Seven quantum particles joined as a network of 10 bonds: bounds from springs

Seven distinguishable particles of mass 1 move in the one-dimensional continuum at zero total momentum. They are bonded along 12, 13, 14, 23, 24, 26, 27, 34, 35, 36, and H = Σpᵢ²/2mᵢ + Σ_bonds v(r), with ħ = 1. Bound the ground-state energy E for v = √r and v = r⁶.

Bounds are rounded outwards (lower ones down, upper ones up), and the constants in their formulas in the safe direction; error margins can move even an exact value by one in its last digit. Percentages come from the printed numbers.

If the kinetic energy is at least Σap², with each p conjugate to its bond, then E is at least the sum of the lowest levels e(a) of ap² + v. The naive split divides each particle's 1/2m equally among its bonds. Any springs kr²/2 on the bonds give a split that wastes nothing: if their ground state has ⟨r²⟩ = (1/2)D on a bond, then a = kD²/2 and p = Σₗ⟨rₗ·r⟩pₗ/⟨r²⟩ (optimized Hall–Post). In the tables D, a and e are rounded down in turn, and sums count each bond of a row. For k = 1 the normal modes' z = ω² solve (z − 2)(z − 4)(z² − 7z + 5)(z² − 7z + 7) = 0, and are 0.807, 1.21, 2, 4, 5.79, 6.19, so Σω = ΣD ≈ 10.31.
bonds | naive a | D | a
12, 13, 24, 34 | 1/6 + 1/10 = 4/15 | 0.94495 | 0.44646
14 | 1/6 + 1/6 = 1/3 | 0.99999 | 0.49999
23 | 1/10 + 1/10 = 1/5 | 0.85455 | 0.36512
26, 36 | 1/10 + 1/4 = 7/20 | 1.04851 | 0.54968
27, 35 | 1/10 + 1/2 = 3/5 | 1.28788 | 0.82931

For v = √r, scaling gives e(a) ≥ 1.05961 a^(1/5). The best springs obey k ∝ 1/D^(3/4), solved by iteration (0.06 s) and rounded.
bond | naive e | e at k = 1 | tuned k | D | a | e
12 (×4) | 0.8134 | 0.90178 | 0.93 | 0.98721 | 0.45318 | 0.90448
14 | 0.8505 | 0.92244 | 0.88 | 1.05117 | 0.48618 | 0.91728
23 | 0.7679 | 0.86622 | 1 | 0.89129 | 0.39719 | 0.88093
26 (×2) | 0.8589 | 0.94008 | 0.83 | 1.13959 | 0.53894 | 0.93638
27 (×2) | 0.9567 | 1.02067 | 0.65 | 1.57573 | 0.80695 | 1.01511
Summing over bonds gives E ≥ 8.5032 (naive), 9.31728 (k = 1) and 9.31911 (tuned k). Parabolas α + 0.87 kr²/2 that touch v lie above it, so envelope theory gives Σα + (1/2)Σω ≤ 6.5964 + 4.7145 × √0.87, and E ≤ 10.9938. A Gaussian with variances sD has ⟨H⟩ ≤ 1.1787/s + 8.4509 s^(1/4), so E ≤ 9.4000 at s = 0.627. Write it as exp(−ρ²/4s). Any function of this hyperradius ρ sees at most −0.78580∇² + 5.5753 √ρ in 6 dimensions, the operator that reproduces those terms, so E ≤ 9.3763.
Thus 9.31911 ≤ E ≤ 9.3763. Relative to the best upper bound, the three splits fall short by 9.3%, 0.63% and 0.61%, and the envelope misses by 17%. Tuning the springs closes 3% of the gap left at k = 1.

For v = r⁶, scaling gives e(a) ≥ 1.1448 a^(3/4). The best springs obey k ∝ D², solved by iteration (0.05 s) and rounded.
bond | naive e | e at k = 1 | tuned k | D | a | e
12 (×4) | 0.4248 | 0.62526 | 0.72 | 1.10662 | 0.44085 | 0.61936
14 | 0.5022 | 0.68069 | 0.78 | 1.15470 | 0.51999 | 0.70101
23 | 0.3423 | 0.53772 | 0.6 | 1.01495 | 0.30903 | 0.47449
26 (×2) | 0.5209 | 0.73082 | 0.82 | 1.17552 | 0.56655 | 0.74758
27 (×2) | 0.7804 | 0.99487 | 1 | 1.30445 | 0.85079 | 1.01413
Summing over bonds gives E ≥ 5.1463 (naive), 7.17083 (k = 1) and 7.17636 (tuned k). Parabolas α + 1.6 kr²/2 that touch v lie below it, so envelope theory gives Σα + (1/2)Σω ≥ −1.9507 + 4.6167 × √1.6, and E ≥ 3.8890. A Gaussian with variances sD has ⟨H⟩ ≤ 1.1542/s + 235.42 s³, so E ≤ 7.6541 at s = 0.201. Functions of its hyperradius see at most −0.76947∇² + 0.49046 ρ⁶ in 6 dimensions, so E ≤ 7.4405.
Thus 7.17636 ≤ E ≤ 7.4405. Relative to the best upper bound, the three splits fall short by 31%, 3.6% and 3.6%, and the envelope misses by 48%. Tuning the springs closes 2% of the gap left at k = 1.